Moment bounds for a ligand-bridged chain of ions of spin 1/2, 1 and 1/2, with a hole

The cluster has six orbitals and seven electrons, with model parameters in eV:
- ions A and C: orbital d₁ at ε = −1; U = 5
- ligands L and M: orbital p at ε = −4; U = 4
- ion B: orbitals d₁ and d₂ at ε = −4.4; U = 5, J = 0.8
Each atom has Σ εᵢnᵢ + U Σ nᵢ↑nᵢ↓, plus Kanamori's (U − 5J/2)nᵢnⱼ − 2J Sᵢ·Sⱼ + J(c†ᵢ↑c†ᵢ↓cⱼ↓cⱼ↑ + h.c.) for each pair of its orbitals. The hopping −t Σσ (c†ᵢσ cⱼσ + h.c.) has t = 0.6 for A(d₁)–L(p), B(d₁)–L(p), B(d₁)–M(p) and C(d₁)–M(p).

E(S) is this finite model's lowest energy with total spin S, measured from −16.2 eV, the rounded minimum without hopping. Do high-degree operators on single atoms or bilinears between atoms give the better lower bound?

Bounds are rounded outwards (lower ones down, upper ones up). Gaps and percentages come from the printed numbers, and those marked ≤ are rounded up.

Writing n(s) for n electrons with spin s, the interacting atoms have these lowest energies at and near their fillings:
- A and C: 0(0) at 0; 1(1/2) at −1; 2(0) at 3
- L and M: 0(0) at 0; 1(1/2) at −4; 2(0) at −4
- B: 1(1/2) at −4.4; 2(0) at −4.6; 2(1) at −6.2; 3(1/2) at −2.2

Without hopping, a lowest state has 1(1/2) on A, 1(1/2) on L, 2(1) on B, 2(0) on M and 1(1/2) on C, at −1 − 4 − 6.2 − 4 − 1. With it, numerical eigenvectors give E(1/2) ≤ −0.99309, E(3/2) ≤ −0.99794 and E(5/2) ≤ −0.25388. For certified lower bounds we minimize ⟨H⟩ over symmetric moments that make ⟨X†Y⟩ positive semidefinite for X and Y in one list for the whole cluster, in a state annihilated by Σnᵢ − 7, by the total Sᶻ − S and S⁺, and by operators that lead to an impossible sector. The list always has 1, c, c† and the bilinears within each atom.

One route adds the bilinears between atoms, which gives the D, Q and G conditions. The other makes each interacting atom's density matrix positive, and adds the spin-½ parts of its cubic operators c†cc and quintic ones c†c†ccc, with adjoints, in which just one orbital, a hopping one, appears an odd number of times. For example, with B's orbitals numbered in order, the commutator of c₁↑ with that atom's energy is −4.4c₁↑ + 5n₁↓c₁↑ + 2.6n₂↑c₁↑ + 3.4n₂↓c₁↑ − 0.8S⁻₂c₁↓ + 0.8c†₁↓c₂↓c₂↑. Spin dressing adds Sᶻc↑ + S⁻c↓, with an ion's spin and another atom's hopping electron.

constraints | moments for each S | seconds | E(1/2) ≥ | E(3/2) ≥ | E(5/2) ≥ | gap/|E(3/2)|
atomic density matrices | 81, 81, 81 | 0.2 | −2.769 | −2.366 | −0.25389 | 137%
those + cubic | 137, 137, 137 | 0.2 | −1.356 | −1.214 | −0.25389 | 22%
those + cubic + quintic | 169, 169, 169 | 0.3 | −1.356 | −1.210 | −0.25389 | 21%
DQG | 314, 314, 314 | 0.7 | −1.0771 | −0.99795 | −0.25389 | ≤0.01%
DQG + atomic density matrices | 319, 319, 319 | 1.1 | −1.0756 | −0.99795 | −0.25389 | ≤0.01%
both routes | 375, 375, 375 | 1.6 | −1.0716 | −0.99795 | −0.25389 | ≤0.01%
both + spin dressing | 549, 549, 549 | 2.6 | −1.0313 | −0.99795 | −0.25389 | ≤0.01%

For the quartet, which hopping takes down to −0.998 eV, DQG ends within 0.01 meV, while the atomic route leaves 212.06 meV. The trial states put the doublet 4.85 meV above the quartet, but the best bracket on E(1/2) is 38.21 meV wide, so the table doesn't prove that order. These are some uncertified optimal moments for S = 3/2, each rounded on its own, where a hop is Σσ (c†c + h.c.).

mean of | first row | with cubic | DQG | last row | trial state, symmetrized
electrons in A(d₁) | 1.000 | 0.959 | 0.948 | 0.948 | 0.948
electrons in L(p) | 1.500 | 1.562 | 1.592 | 1.592 | 1.592
electrons in B(d₁) | 1.000 | 0.959 | 0.920 | 0.920 | 0.920
electrons in B(d₂) | 1.000 | 1.000 | 1.000 | 1.000 | 1.000
spin squared on A | 0.750 | 0.693 | 0.691 | 0.691 | 0.691
spin squared on B | 1.899 | 1.839 | 1.802 | 1.802 | 1.802
hop A(d₁)–L(p) | 1.083 | 0.791 | 0.612 | 0.612 | 0.612
hop L(p)–B(d₁) | 0.955 | 0.683 | 0.733 | 0.733 | 0.733
spin product of A and B | 0.091 | 0.230 | 0.384 | 0.384 | 0.384

Scaling every hopping changes the comparison as follows, leaving out S = 5/2 (within 1 meV throughout).

S | factor | E(S) ≤ | with cubic | gap | DQG | gap
1/2 | 0.25 | −0.0814 | −0.1229 | 51% | −0.0955 | 17%
1/2 | 0.5 | −0.2998 | −0.440 | 47% | −0.3406 | 14%
1/2 | 2 | −2.9394 | −3.593 | 22% | −3.048 | 3.7%
1/2 | 4 | −7.9935 | −8.727 | 9.2% | −8.0739 | 1.0%
3/2 | 0.25 | −0.082996 | −0.1192 | 44% | −0.082997 | ≤0.01%
3/2 | 0.5 | −0.30444 | −0.411 | 35% | −0.30445 | ≤0.01%
3/2 | 2 | −2.87270 | −3.175 | 11% | −2.87272 | ≤0.01%
3/2 | 4 | −7.39714 | −7.702 | 4.1% | −7.39715 | ≤0.01%